Raising a lower bound a few operators at a time: 6 electrons in 6 orbitals of triplet cyanonitrene

Triplet cyanonitrene (CN₂, SMILES N#C[N], with its heavy atoms numbered from the left). It lies along z. Bond lengths in Å: N1–C, C–N3 1.21. We keep 6 electrons in 6 localized ROHF/6-31G* orbitals of the triplet, and freeze the other 14. Filled in the mean field: 1 = πx(N1–C–N3), 2 = πy(N1–C–N3). Half filled: 3 = px(N1) − px(N3), 4 = py(N1) − py(N3). Empty: 5 = πx*(N1–C–N3), 6 = πy*(N1–C–N3).

Let a_p and b_p remove an up and a down electron from orbital p, and E_pq = a_p†a_q + b_p†b_q. Then H = Σ h_pq E_pq + ½ Σ (pq|rs) (E_pq E_rs − δ_qr E_ps) is defined by these rounded integrals, with h_pq = h_qp and (pq|rs) = (qp|rs) = (rs|pq). Any others are set to zero. That can drop small repulsion integrals, apart from their mean field, which we add to h. With that and the rounding, this H is only a model of the active space. Energies are in millihartree.
h11 = −2590, h22 = −2590, h33 = −2339, h44 = −2339, h55 = −2148, h66 = −2148, h15 = 86, h26 = 86
(11|11) = 452, (11|22) = 421, (11|33) = 415, (11|44) = 391, (11|55) = 468, (11|66) = 438, (22|22) = 452, (22|33) = 391, (22|44) = 415, (22|55) = 438, (22|66) = 468, (33|33) = 451, (33|44) = 416, (33|55) = 434, (33|66) = 409, (44|44) = 451, (44|55) = 409, (44|66) = 434, (55|55) = 503, (55|66) = 467, (66|66) = 503
(12|12) = 16, (13|13) = 142, (14|14) = 11, (15|15) = 101, (16|16) = 12, (23|23) = 11, (24|24) = 142, (25|25) = 12, (26|26) = 101, (34|34) = 17, (35|35) = 122, (36|36) = 9, (45|45) = 9, (46|46) = 122, (56|56) = 18
(11|15) = −39, (11|26) = −32, (22|15) = −32, (22|26) = −39, (33|15) = 46, (33|26) = 33, (44|15) = 33, (44|26) = 46, (55|15) = −39, (55|26) = −32, (66|15) = −32, (66|26) = −39
(12|16) = −3, (12|25) = −3, (12|34) = 12, (12|56) = 15, (13|24) = 121, (13|35) = 123, (13|46) = 106, (14|23) = 11, (14|36) = 8, (14|45) = 8, (15|26) = 78, (16|25) = 12, (16|34) = 6, (16|56) = −4, (23|36) = 8, (23|45) = 8, (24|35) = 106, (24|46) = 123, (25|34) = 6, (25|56) = −4, (34|56) = 12, (35|46) = 104, (36|45) = 9

E₀ is the lowest energy of this finite-basis H for 6 electrons with total spin 1. ⟨H⟩ is linear in the moments γ_pq = ⟨E_pq⟩ and Γ(pq|rs) = ⟨E_pq E_rs⟩ − δ_qr γ_ps, the spin-free one- and two-electron reduced density matrices (RDMs). As H is real, we can take the state to be real, with γ_pq = γ_qp and Γ(pq|rs) = Γ(rs|pq) = Γ(qp|sr). Minimizing ⟨H⟩ over all values of the moments that meet a chosen set of necessary conditions is a semidefinite program, and gives a lower bound (the variational 2-RDM method, or bootstrap).

Our operators are the excitations E_pq, the triplet excitations M_pq = √6 b_p†a_q, the singlet pairs S_pq = b_q a_p + b_p a_q, the triplet pairs T_pq = √6 a_q a_p, the hole pairs S† and T†, and c_p = √2 a_p and c†. The square roots only clear fractions. Averaging a state over all directions of its spin leaves γ and Γ unchanged, so we always do so, for trial states too. Then γ and Γ determine the averages of our operators' products. Normal ordering gives
⟨S_pq†S_rs⟩ = Γ(pr|qs) + Γ(ps|qr)
⟨T_pq†T_rs⟩ = Γ(pr|qs) − Γ(ps|qr)
For holes, add 2δ_pq w_rs + 2δ_rs w_pq − δ_ps w_rq − δ_rq w_ps to each Γ(pq|rs), where w = δ − γ.

The N-representability conditions that we impose are:
- Sum rules, two for the number of electrons and one for the total spin: Σ γ_pp = 6, Σ_r Γ(pq|rr) = 5γ_pq and Σ Γ(pq|qp) = −10.
- Box bounds: 0 ≤ γ_pp ≤ 2, 0 ≤ Γ(pp|qq) ≤ 4, and any other γ is within ±1 and Γ within ±2.
- ⟨A†A⟩ ≥ 0 for each single operator A above.
- The square O†O has ⟨O†O⟩ ≥ 0 for every real combination O of the operators in a chosen basis, so that their moment matrix ⟨A†B⟩ is positive semidefinite. It has a block for each type of operator, and the constant 1 counts as type E. Complete blocks give the P (S, T), Q (S†, T†) and G (E, M) conditions.

This H is small enough to diagonalize, so we do that first. To make a trial state, we take the main kets of the exact lowest state, and optimize and round their amplitudes. This trial state, which we don't normalize, gives an upper bound. In its kets, pq creates the singlet pair a_p†b_q† + a_q†b_p†, pp creates a_p†b_p†, and a lone p creates a_p†.
ψ = 50|11 22 3 4⟩ − 5|11 66 3 4⟩ − 5|22 55 3 4⟩ − 4|11 24 3 6⟩ − 4|11 44 2 5⟩ − 4|11 46 2 3⟩ + 4|13 22 4 5⟩ + 4|22 33 1 6⟩ + 4|22 35 1 4⟩ − 4|33 44 1 2⟩ − 2|11 22 5 6⟩ − 2|15 26 3 4⟩ − |11 34 2 6⟩ + |12 56 3 4⟩ + |13 24 5 6⟩ + |22 34 1 5⟩ + |35 46 1 2⟩ − |35 66 1 4⟩ + |46 55 2 3⟩ + |55 66 3 4⟩
Its energy is U ≈ −9283.458, and its correlation energy, counted from its first ket, is 118. The orbitals hold 1.93, 1.93, 1.00, 1.00, 0.07 and 0.07 electrons. By the gap we mean U minus the lower bound, and by a gain or loss a rise or fall of the lower bound. We also solve with complete blocks beforehand, and use that bound and E₀ to judge our progress and decide when to stop.

We start with these operators in the basis:
Complete blocks: E, M
The bound is then −9322.5.

At each step we look for single operators or small groups that would rule out the current minimizer, and shortlist them, mainly by cheap estimates that use ψ. We try each candidate by solving again, and keep the one that raises the bound most per operator. Those that we show or work through are picked afterwards: the winner, and a sample that favours large gains and violations. Choices are made before rounding, and ties or very near ties are broken arbitrarily. Gains, losses and computed bounds follow from the rounded gaps, so a very small gain or loss shows as zero. Moments, matrix entries, weights and other diagnostics are each rounded from unrounded values, so they can disagree in the last digits, or show as zero when small. Numbers are computed in floating point unless they are called proved. Proved bounds are rounded outwards, and the windows between them come from the printed numbers, as do percentages. By the minimizer we mean the optimal moments, taken near their analytic centre if they aren't unique.

The dual solution is a certificate: it writes ⟨H⟩ as the bound plus nonnegative terms, such as weighted squares. A term's slack is its value in ψ, so the slacks add up to the gap and show where the bound, or ψ, falls short. In a tight certificate, an operator's square can therefore have a large weight only if the operator nearly annihilates ψ. A certificate's split into squares isn't unique, so squares that we quote in different places can come from different splits. If a square averages to −v at the minimizer, forcing it up to zero should raise the bound by about kv²/2, where k is its stiffness. A new operator often gains more than that, since it allows other squares too. One extra solve gives the stiffness of every square: 1/k = gᵀ(∇²Φ)⁻¹g, where g is the gradient of that average with respect to the independent moments, and Φ = −μ Σ log det is the interior-point solver's barrier, summed over the blocks and scalar inequalities, at the central path's point with μ = gap/200.

Step 1. The gap is 39.0. We try 24 candidates, and show 12.
Slack in each block or other part of the certificate, leaving out any that rounds to zero: single operators 1.7, E 22.7, M 14.6.
(a) The minimizer has Γ(13|13) = −0.17 (0.00 in ψ; coefficient 142 in ⟨H⟩, counting every term with this moment), γ33 = 1.06 (1.00 in ψ), γ11 = 1.87, Γ(11|11) = 1.76 and Γ(33|33) = 0.13. For O = S33† + 0.9 S11†,
⟨O†O⟩ = [4 − 4γ33 + 2Γ(33|33)] + 0.81[4 − 4γ11 + 2Γ(11|11)] + 3.6Γ(13|13) = 0.02 + 0.03 − 0.61 = −0.56, against 0.061 in ψ.
Adding S11† and S33† would give the enlarged matrix the lowest eigenvalue −0.32, whose eigenvector's square has stiffness 33, which suggests a gain of 1.7. They gain 2.1.
(b) The minimizer has Γ(46|46) = −0.14 (0.00 in ψ; coefficient 122 in ⟨H⟩), Γ(22|22) = 1.76, Γ(24|24) = −0.17, Γ(26|26) = −0.29, Γ(44|44) = 0.13 and Γ(66|66) = 0.06. For O = S66 + 0.7 S44 + 0.2 S22,
⟨O†O⟩ = 2Γ(66|66) + 0.98Γ(44|44) + 0.08Γ(22|22) + 2.8Γ(46|46) + 0.8Γ(26|26) + 0.56Γ(24|24) = 0.12 + 0.13 + 0.14 − 0.39 − 0.23 − 0.10 = −0.33, against 0.060 in ψ.
Adding S22, S44 and S66 would give eigenvalue −0.22 and stiffness 49, so we expect 1.2. They gain 1.5.
(c) The minimizer has γ44 = 1.06 (1.00 in ψ) and γ22 = 1.87. For O = S44† + 0.9 S22†,
⟨O†O⟩ = [4 − 4γ44 + 2Γ(44|44)] + 0.81[4 − 4γ22 + 2Γ(22|22)] + 3.6Γ(24|24) = 0.02 + 0.03 − 0.61 = −0.56, against 0.061 in ψ.
Adding S22† and S44† would give eigenvalue −0.32 and stiffness 33, so we expect 1.7. They gain 2.1.
Gains from other candidates: S12, S34 and S56 → 0.7; S15 and S26 → 0.0; S44 and S66 → 0.3; S11†, S33† and S55† → 2.8; S14† and S23† → 0.6; S22†, S44† and S66† → 2.8; S33† and S55† → 0.2; S44† and S66† → 0.2; T12, T34 and T56 → 0.0.
We keep S11† and S33†. Since S11† puts an electron into the nearly full πx(N1–C–N3), it nearly annihilates ψ, and its square averages to only 0.040 there. The new certificate has S11† in the square of S33† + 0.41 S11†, with weight 15, and its cross terms with S11† supply 24 of the coefficient 142 of Γ(13|13) in ⟨H⟩.

Step 2. The gap is 36.9. We try 27 candidates, and show 9.
(a) The minimizer has Γ(24|24) = −0.15 (0.00 in ψ; coefficient 142 in ⟨H⟩), γ44 = 1.06 (1.00 in ψ), Γ(22|22) = 1.78 (1.88 in ψ), γ22 = 1.87, γ66 = 0.07, Γ(26|26) = −0.30, Γ(44|44) = 0.12, Γ(46|46) = −0.12 and Γ(66|66) = 0.06. For O = S22† + S44† + 0.2 S66†,
⟨O†O⟩ = [4 − 4γ22 + 2Γ(22|22)] + [4 − 4γ44 + 2Γ(44|44)] + 0.04[4 − 4γ66 + 2Γ(66|66)] + 4Γ(24|24) + 0.8Γ(26|26) + 0.8Γ(46|46) = 0.08 + 0.00 + 0.15 − 0.60 − 0.24 − 0.10 = −0.71, against 0.067 in ψ.
Adding S22†, S44† and S66† would give eigenvalue −0.39 and stiffness 22, so we expect 1.7. They gain 2.2, and separately they gain 0.0, 0.2 and 0.1.
(b) For O = S44† + 0.9 S22†,
⟨O†O⟩ = [4 − 4γ44 + 2Γ(44|44)] + 0.81[4 − 4γ22 + 2Γ(22|22)] + 3.6Γ(24|24) = 0.00 + 0.06 − 0.54 = −0.48, against 0.061 in ψ.
Adding S22† and S44† would give eigenvalue −0.30 and stiffness 24, so we expect 1.1. They gain 1.7, and separately they gain 0.0 and 0.2.
Gains from other candidates: S11, S33 and S55 → 0.6; S16, S34 and S56 → 0.1; S22, S44 and S66 → 1.0; S34 and S56 → 0.0; S44 and S66 → 0.2; S12† and S34† → 0.7; S55† → 0.7.
We keep S22† and S44†. Since S22† puts an electron into the nearly full πy(N1–C–N3), it nearly annihilates ψ, and its square averages to only 0.040 there. The new certificate has S22† in the square of S44† + 0.34 S22† + 0.13 S33† + 0.03 S11†, with weight 14, and its cross terms with S22† supply 2.4 of the coefficient 11 of Γ(23|23) in ⟨H⟩.

Step 3. The gap is 35.2. We try 17 candidates, and show 10.
Terms with most slack, taking at most one from each block: the square of E15 + E26 − 0.37 E55 + 1.44 + … with weight 126 has 6; the square of M15 + M26 + 0.82 M55 + 0.82 M66 + … with weight 10 has 3.2.
(a) The minimizer has γ33 = 1.050 (1.00 in ψ), Γ(11|11) = 1.817 (1.88 in ψ), Γ(35|35) = −0.089 (0.00 in ψ; coefficient 122 in ⟨H⟩), γ11 = 1.878, γ55 = 0.07, Γ(13|13) = −0.020, Γ(15|15) = −0.297, Γ(33|33) = 0.107 and Γ(55|55) = 0.06. For O = S33† + 0.8 S11† + 0.2 S55†,
⟨O†O⟩ = [4 − 4γ33 + 2Γ(33|33)] + 0.64[4 − 4γ11 + 2Γ(11|11)] + 0.04[4 − 4γ55 + 2Γ(55|55)] + 3.2Γ(13|13) + 0.8Γ(35|35) + 0.64Γ(15|15) = 0.014 + 0.078 + 0.154 − 0.064 − 0.071 − 0.190 = −0.079, against 0.083 in ψ.
Adding S55† would give eigenvalue −0.060 and stiffness 320, so we expect 0.6. It gains 0.5.
(b) The minimizer has Γ(13|24) = −0.20 (−0.07 in ψ; coefficient 242 in ⟨H⟩) and Γ(11|22) = 3.57 (3.73 in ψ). For A = S12† and B = S34†,
⟨A†A⟩ = 2 − γ11 − γ22 + Γ(11|22) + Γ(12|21) = 0.01
⟨A†B⟩ = Γ(13|24) + Γ(14|23) = −0.13, ⟨B†B⟩ = 2 − γ33 − γ44 + Γ(33|44) + Γ(34|43) = 0
So O = A + B has ⟨O†O⟩ = −0.25, against 0.042 in ψ.
Adding S12† and S34† would give eigenvalue −0.12 and stiffness 91, so we expect 0.7. They gain 0.8, though neither helps alone.
(c) The minimizer has Γ(55|55) = 0.059. For O = S55 + 0.6 S33 + 0.2 S11,
⟨O†O⟩ = 2Γ(55|55) + 0.72Γ(33|33) + 0.08Γ(11|11) + 2.4Γ(35|35) + 0.8Γ(15|15) + 0.48Γ(13|13) = 0.118 + 0.077 + 0.145 − 0.214 − 0.238 − 0.010 = −0.122, against 0.055 in ψ.
Adding S11, S33 and S55 would give eigenvalue −0.090 and stiffness 84, so we expect 0.3. They gain 0.4.
Gains from other candidates: S15 and S26 → 0.5; S15, S33 and S55 → 0.1; S22, S44 and S66 → 0.4; S16† and S34† → 0.4; S55† and S66† → 1.0; S66† → 0.5; T15 and T26 → 0.0.
We keep S55†, which puts a singlet pair into πx*(N1–C–N3).

Step 4. The gap is 34.7. We try 14 candidates, and show 6.
The off-diagonal moments that lower the minimizer's energy most, relative to ψ, are Γ(13|24) = −0.19 (−0.07 in ψ; coefficient 242 in ⟨H⟩), Γ(35|46) = −0.15 (−0.04 in ψ; coefficient 208 in ⟨H⟩), Γ(15|26) = −0.25 (−0.15 in ψ; coefficient 156 in ⟨H⟩) and Γ(26|26) = −0.30 (−0.19 in ψ; coefficient 101 in ⟨H⟩).
Gains from some candidates: S15 and S26 → 0.6; S22, S44 and S66 → 0.3; S12† and S34† → 1.0; S12†, S34† and S56† → 1.1; S15† → 0.3; S66† → 0.5.
A larger group can help where its members can't. So when progress is slow, we may also add many of a block's operators at once, and repeatedly drop those that the certificate needs least. Of the groups along the way that are small enough for one step (never over 14) and keep over 15% of the gain that the pruning starts with, we take the one that gains most per operator. Blocks that are hardly violated or lack fewer than four operators are left out. A dash means that the operators added gain too little to be worth pruning, or that pruning left no such group.
block | lowest eigenvalue if complete | missing operators | gain from all | group left by pruning | its gain | per operator
S | −0.13 | 21 | 3.1 | S15, S22, S26, S44, S66 | 1.3 | 0.26
S† | −0.14 | 16 | 7.2 | S12†, S34†, S66† | 1.7 | 0.57
T | −0.011 | 15 | 0.1 | – | – | –
We keep S12†, S34† and S66†.

Step 5. The gap is 33.0. We try 16 candidates, and show 8.
(a) The minimizer has Γ(24|42) = −0.98 (−0.93 in ψ; coefficient 142 in ⟨H⟩) and γ44 = 1.05 (1.00 in ψ). For A = S24† and B = S46†,
⟨A†A⟩ = 2 − γ22 − γ44 + Γ(22|44) + Γ(24|42) = 0.033
⟨A†B⟩ = −γ26 + Γ(24|46) + Γ(26|44) = −0.240, ⟨B†B⟩ = 2 − γ44 − γ66 + Γ(44|66) + Γ(46|64) = 0.95
So O = A + 0.2B has ⟨O†O⟩ = −0.025, against 0.0093 in ψ.
Adding S24† and S46† would give eigenvalue −0.026 and stiffness 710, so we expect 0.2. They gain 0.4, though neither helps alone.
(b) The minimizer has γ33 = 1.05 (1.00 in ψ). For A = S33† and B = S15†,
⟨A†A⟩ = 4 − 4γ33 + 2Γ(33|33) = 0.006
⟨A†B⟩ = 2Γ(13|53) = 0.046, ⟨B†B⟩ = 2 − γ11 − γ55 + Γ(11|55) + Γ(15|51) = 0.07
So O = A − 0.5B has ⟨O†O⟩ = −0.023, against 0.017 in ψ.
Adding S15† would give eigenvalue −0.032 and stiffness 540, so we expect 0.3. It gains 0.6.
Gains from other candidates: S15 and S26 → 0.7; S22, S44 and S66 → 0.0; S13† and S35† → 0.4; S26† → 0.6; S56† → 0.2; T15 and T26 → 0.4.
We keep S15†, which puts a singlet pair into πx(N1–C–N3) and πx*(N1–C–N3).

Step 6. The gap is 32.4. We try 17 candidates.
As a check, we then solve for each operator not yet in block S†, with these gains: S13† → 0.0; S14† → 0.0; S16† → 0.8; S23† → 0.0; S24† → 0.0; S25† → 0.7; S26† → 0.3; S35† → 0.0; S36† → 0.0; S45† → 0.0; S46† → 0.0; S56† → 0.4.
The best of these is also the best of our candidates. We keep S16†, which puts a singlet pair into πx(N1–C–N3) and πy*(N1–C–N3).

Step 7. The gap is 31.6. We try 15 candidates, and show 9.
(a) The minimizer has γ44 = 1.06 (1.00 in ψ). For A = S44† and B = S26†,
⟨A†A⟩ = 4 − 4γ44 + 2Γ(44|44) = 0.008
⟨A†B⟩ = 2Γ(24|64) = 0.049, ⟨B†B⟩ = 2 − γ22 − γ66 + Γ(22|66) + Γ(26|62) = 0.07
So O = A − 0.5B has ⟨O†O⟩ = −0.024, against 0.017 in ψ.
Adding S26† would give eigenvalue −0.024 and stiffness 1000, so we expect 0.3. It gains 0.5.
(b) The minimizer has Γ(12|56) = −0.034 (0.000 in ψ; coefficient 30 in ⟨H⟩), Γ(11|55) = 0.007 (0.05 in ψ), Γ(22|66) = 0.007 (0.05 in ψ), Γ(15|51) = 0.007, Γ(16|52) = −0.013 and Γ(26|62) = 0.007. For O = T15 + T26,
⟨O†O⟩ = [Γ(11|55) − Γ(15|51)] + [Γ(22|66) − Γ(26|62)] + 2[Γ(12|56) − Γ(16|52)] = 0.000 + 0.000 − 0.042 = −0.042, against 0.18 in ψ.
Adding T15 and T26 would give eigenvalue −0.021 and stiffness 800, so we expect 0.2. They gain 0.4.
(c) The minimizer has Γ(35|46) = −0.13 (−0.04 in ψ; coefficient 208 in ⟨H⟩). For A = S56, B = S34 and C = S12,
⟨A†A⟩ = Γ(55|66) + Γ(56|65) = 0.036
⟨A†B⟩ = Γ(35|46) + Γ(36|45) = −0.085, ⟨B†B⟩ = Γ(33|44) + Γ(34|43) = 0.13
⟨A†C⟩ = Γ(15|26) + Γ(16|25) = −0.17, ⟨B†C⟩ = Γ(13|24) + Γ(14|23) = 0.00, ⟨C†C⟩ = Γ(11|22) + Γ(12|21) = 1.76
So O = A + 0.5B + 0.1C has ⟨O†O⟩ = −0.033, against 0.010 in ψ.
Adding S12, S34 and S56 would give eigenvalue −0.026 and stiffness 230, so we expect 0.1. They gain 0.1.
Gains from other candidates: S15 and S26 → 0.7; S34 and S56 → 0.0; S13†, S24† and S46† → 0.6; S13† and S35† → 0.3; S25† → 0.4; S56† → 0.3.
We keep S26†, which puts a singlet pair into πy(N1–C–N3) and πy*(N1–C–N3).

Step 8. The gap is 31.1. We try 15 candidates, and show 8.
(a) The minimizer has Γ(11|22) = 3.57 (3.73 in ψ). For A = S12† and B = S56†,
⟨A†A⟩ = 2 − γ11 − γ22 + Γ(11|22) + Γ(12|21) = 0.000
⟨A†B⟩ = Γ(15|26) + Γ(16|25) = −0.165, ⟨B†B⟩ = 2 − γ55 − γ66 + Γ(55|66) + Γ(56|65) = 1.90
So O = A + 0.1B has ⟨O†O⟩ = −0.014, against 0.0032 in ψ.
Adding S56† would give eigenvalue −0.019 and stiffness 1400, so we expect 0.3. It gains 0.5.
(b) The minimizer has γ33 = 1.06 (1.00 in ψ) and γ44 = 1.06 (1.00 in ψ). For A = S34†, B = S25† and C = S16†,
⟨A†A⟩ = 2 − γ33 − γ44 + Γ(33|44) + Γ(34|43) = 0.015
⟨A†B⟩ = Γ(23|54) + Γ(24|53) = 0.044, ⟨B†B⟩ = 2 − γ22 − γ55 + Γ(22|55) + Γ(25|52) = 0.09
⟨A†C⟩ = Γ(13|64) + Γ(14|63) = 0.037, ⟨B†C⟩ = Γ(12|65) + Γ(15|62) = 0.017, ⟨C†C⟩ = 2 − γ11 − γ66 + Γ(11|66) + Γ(16|61) = 0.09
So O = A − 0.4B − 0.3C has ⟨O†O⟩ = −0.016, against 0.022 in ψ.
Adding S25† would give eigenvalue −0.013 and stiffness 2700, so we expect 0.2. It gains 0.6.
Gains from other candidates: S12, S34 and S56 → 0.2; S15 and S26 → 0.8; S15, S26 and S66 → 0.9; S34 and S56 → 0.1; S24† and S46† → 0.5; T15 and T26 → 0.4.
We keep S25†, which puts a singlet pair into πy(N1–C–N3) and πx*(N1–C–N3).

Step 9. The gap is 30.5. We try 9 candidates, and show 6.
(a) The minimizer has Γ(11|22) = 3.57 (3.73 in ψ). For A = S12† and B = S56†,
⟨A†A⟩ = 2 − γ11 − γ22 + Γ(11|22) + Γ(12|21) = 0.000
⟨A†B⟩ = Γ(15|26) + Γ(16|25) = −0.157, ⟨B†B⟩ = 2 − γ55 − γ66 + Γ(55|66) + Γ(56|65) = 1.90
So O = A + 0.1B has ⟨O†O⟩ = −0.012, against 0.0032 in ψ.
Adding S56† would give eigenvalue −0.016 and stiffness 1300, so we expect 0.2. It gains 0.3.
(b) The minimizer has Γ(12|43) = 0.02 (−0.02 in ψ; coefficient 24 in ⟨H⟩) and Γ(14|41) = −1.04 (−0.97 in ψ; coefficient 11 in ⟨H⟩). For A = S14† and B = S23†,
⟨A†A⟩ = 2 − γ11 − γ44 + Γ(11|44) + Γ(14|41) = 0
⟨A†B⟩ = Γ(12|43) + Γ(13|42) = 0.065, ⟨B†B⟩ = 2 − γ22 − γ33 + Γ(22|33) + Γ(23|32) = 0
So O = A − B has ⟨O†O⟩ = −0.13, against 0.031 in ψ.
Adding S14† and S23† would give eigenvalue −0.065 and stiffness 330, so we expect 0.7. They gain 0.9, though neither helps alone.
(c) The minimizer has Γ(12|56) = −0.036 (0.00 in ψ; coefficient 30 in ⟨H⟩), Γ(11|55) = 0.007 (0.05 in ψ), Γ(22|66) = 0.007 (0.05 in ψ), Γ(15|51) = 0.007, Γ(16|52) = −0.015 and Γ(26|62) = 0.007. For O = S15 + S26,
⟨O†O⟩ = [Γ(11|55) + Γ(15|51)] + [Γ(22|66) + Γ(26|62)] + 2[Γ(12|56) + Γ(16|52)] = 0.014 + 0.014 − 0.102 = −0.074, against 0.038 in ψ.
Adding S15 and S26 would give eigenvalue −0.037 and stiffness 1200, so we expect 0.8. They gain 0.8.
Gains from other candidates: S14† and S36† → 0.1; S23† and S45† → 0.1; T15 and T26 → 0.4.
We keep S14† and S23†.

Step 10. The gap is 29.60. We try 15 candidates, and show 8.
(a) The minimizer has Γ(13|31) = −1.01 (−0.93 in ψ; coefficient 142 in ⟨H⟩) and γ33 = 1.07 (1.00 in ψ). For A = S13† and B = S35†,
⟨A†A⟩ = 2 − γ11 − γ33 + Γ(11|33) + Γ(13|31) = 0.010
⟨A†B⟩ = −γ15 + Γ(13|35) + Γ(15|33) = −0.23, ⟨B†B⟩ = 2 − γ33 − γ55 + Γ(33|55) + Γ(35|53) = 0.94
So O = A + 0.2B has ⟨O†O⟩ = −0.044, against 0.0093 in ψ.
Adding S13† and S35† would give eigenvalue −0.046 and stiffness 700, so we expect 0.74. They gain 0.64, though neither helps alone.
(b) The minimizer has Γ(12|56) = −0.032 (0.000 in ψ; coefficient 30 in ⟨H⟩), Γ(11|55) = 0.007 (0.05 in ψ), Γ(22|66) = 0.007 (0.05 in ψ), Γ(15|51) = 0.007, Γ(16|52) = −0.013 and Γ(26|62) = 0.007. For O = S15 + S26,
⟨O†O⟩ = [Γ(11|55) + Γ(15|51)] + [Γ(22|66) + Γ(26|62)] + 2[Γ(12|56) + Γ(16|52)] = 0.014 + 0.014 − 0.090 = −0.062, against 0.038 in ψ.
Adding S15 and S26 would give eigenvalue −0.031 and stiffness 1100, so we expect 0.53. They gain 0.61.
(c) The minimizer has Γ(11|22) = 3.53 (3.73 in ψ). For A = S12† and B = S56†,
⟨A†A⟩ = 2 − γ11 − γ22 + Γ(11|22) + Γ(12|21) = 0
⟨A†B⟩ = Γ(15|26) + Γ(16|25) = −0.165, ⟨B†B⟩ = 2 − γ55 − γ66 + Γ(55|66) + Γ(56|65) = 1.91
So O = A + 0.1B has ⟨O†O⟩ = −0.014, against 0.0032 in ψ.
Adding S56† would give eigenvalue −0.019 and stiffness 1500, so we expect 0.27. It gains 0.54.
Gains from other candidates: S15, S26 and S55 → 0.70; S34 and S56 → 0.03; S24† and S46† → 0.64; S36† and S45† → 0.02; T15 and T26 → 0.26.
We keep S56†, which puts a singlet pair into πx*(N1–C–N3) and πy*(N1–C–N3). To see why S12† and S56† go together, note that S12†|15 26 3 4⟩ = S56†|11 22 3 4⟩ and S12†|12 56 3 4⟩ = −2 S56†|11 22 3 4⟩. In ψ, |15 26 3 4⟩, |12 56 3 4⟩ and |11 22 3 4⟩ have amplitudes −2, 1 and 50, so they cancel in S12† + 0.08 S56†. Its square averages to 0.0024 in ψ, against 0.014 for S12† alone. The new certificate has S56† in the square of S34† + 0.64 S12† − 0.34 S16† + 0.09 S56† + …, with weight 29, and its cross terms with S56† supply 5.4 of the coefficient 18 of Γ(36|45) in ⟨H⟩.

At steps 3 and 7 we also tried adding many operators at once and pruning them, but got no better small group. With 15 operators added, the bound is −9312.52 and the gap is 29.06. We stop here, after trying one more step and undoing it, because its best candidate, S13†, S24†, S35† and S46†, would gain 1.36, which is only 0.34 per operator. Adding many operators at once and pruning them gives no better small group.

To judge what completing one block would gain, we can add up kv²/2 over the negative eigenvectors that it would have at the last minimizer:
block | lowest eigenvalue | Σ kv²/2 | gain
S | −0.075 | 0.81 | 1.86
S† | −0.089 | 1.0 | 1.59
T | −0.019 | 0.14 | 0.15
T† | 0.069 | 0 | 0.00
Completing every block, which gives all of P, Q and G, would leave a gap of 25.40. Adding the T1 and T2 conditions as well, ⟨O†O + OO†⟩ ≥ 0 for every cubic O, would leave 11.86.

A cheaper search takes the candidate with the highest score per operator at each step, without trying the others. Let −v be the lowest eigenvalue that the candidate's block would have at the minimizer, and s the average in ψ of that eigenvector's square. To offset the factors √6, we divide the violations in blocks M, T and T† by 3 before comparing them. From the same start, each score picks up to 14 operators, and stops sooner if it finds no candidate that fits. These are its picks, and the gap after each:
By the violation v: S11† and S33† → 36.9; S22† and S44† → 35.2; S55† and S66† → 34.2; S12† and S34† → 33.0; S15† → 32.4; S16† → 31.6; S26† → 31.1; S56† → 30.6; S13† and S35† → 30.1.
By the relative violation v/(v + s): S11† and S33† → 36.9; S44† → 36.7; S22† → 35.2; S15† → 35.0; S55† → 34.4; S66† → 33.9; S12† and S34† → 32.4; S56† → 32.0; S26† → 31.6; S16† → 30.6; S13† and S35† → 30.1.
By their product v²/(v + s): S11† and S33† → 36.9; S22† and S44† → 35.2; S12† and S34† → 34.4; S55† and S66† → 33.0; S15† → 32.4; S13† and S35† → 32.0; S14† and S23† → 31.4; S56† → 30.9.
By the estimate kv²/2, capped at gap × v/(v + s): S11† and S33† → 36.9; S55† → 36.2; S22†, S44† and S66† → 34.2; S12† and S34† → 33.0; S15† → 32.4; S16† → 31.6; S15 and S26 → 30.9; S26† → 30.3; S56† → 29.88.
The search above, which also added many operators at once and pruned them, left 29.60 after 14 operators.

The sum-of-squares certificate for the conditions that we chose, rounded to rational numbers and verified in exact arithmetic, proves E₀ ≥ −9312.52. These are some of its main squares:
weight | operator | slack
170 | E15 + 0.52 E26 − 0.31 E55 + 1.18 + … | 4.1
165 | E24 + 0.9 E46 + 0.7 E13 + 0.63 E35 + … | 4.4
124 | E26 − 0.16 E11 − 0.14 E66 + 0.37 + … | 1.4
92 | E35 + 0.83 E13 + 0.24 E31 + 0.21 E53 + … | 2.2
55 | E66 + 0.88 E22 + 0.71 E44 − 2.14 + … | 0.2
33 | M26 + 0.74 M15 − 0.15 M44 − 0.13 M62 + … | 1.2
Note that E35|22 35 1 4⟩ = −2 E31|11 22 3 4⟩ and E35|13 22 4 5⟩ = −E31|11 22 3 4⟩. In ψ, |22 35 1 4⟩, |13 22 4 5⟩ and |11 22 3 4⟩ have amplitudes 4, 4 and 50, so they cancel in E35 + 0.24 E31. Its square averages to 0.015 in ψ, against 0.071 for E35 alone.

With the trial state, we have proved −9312.52 ≤ E₀ ≤ −9283.45, a window of 29.07, or 25% of ψ's correlation energy. Our earlier diagonalization gave E₀ ≈ −9286.62, so the lower bound is off by 25.90 and the upper by 3.17.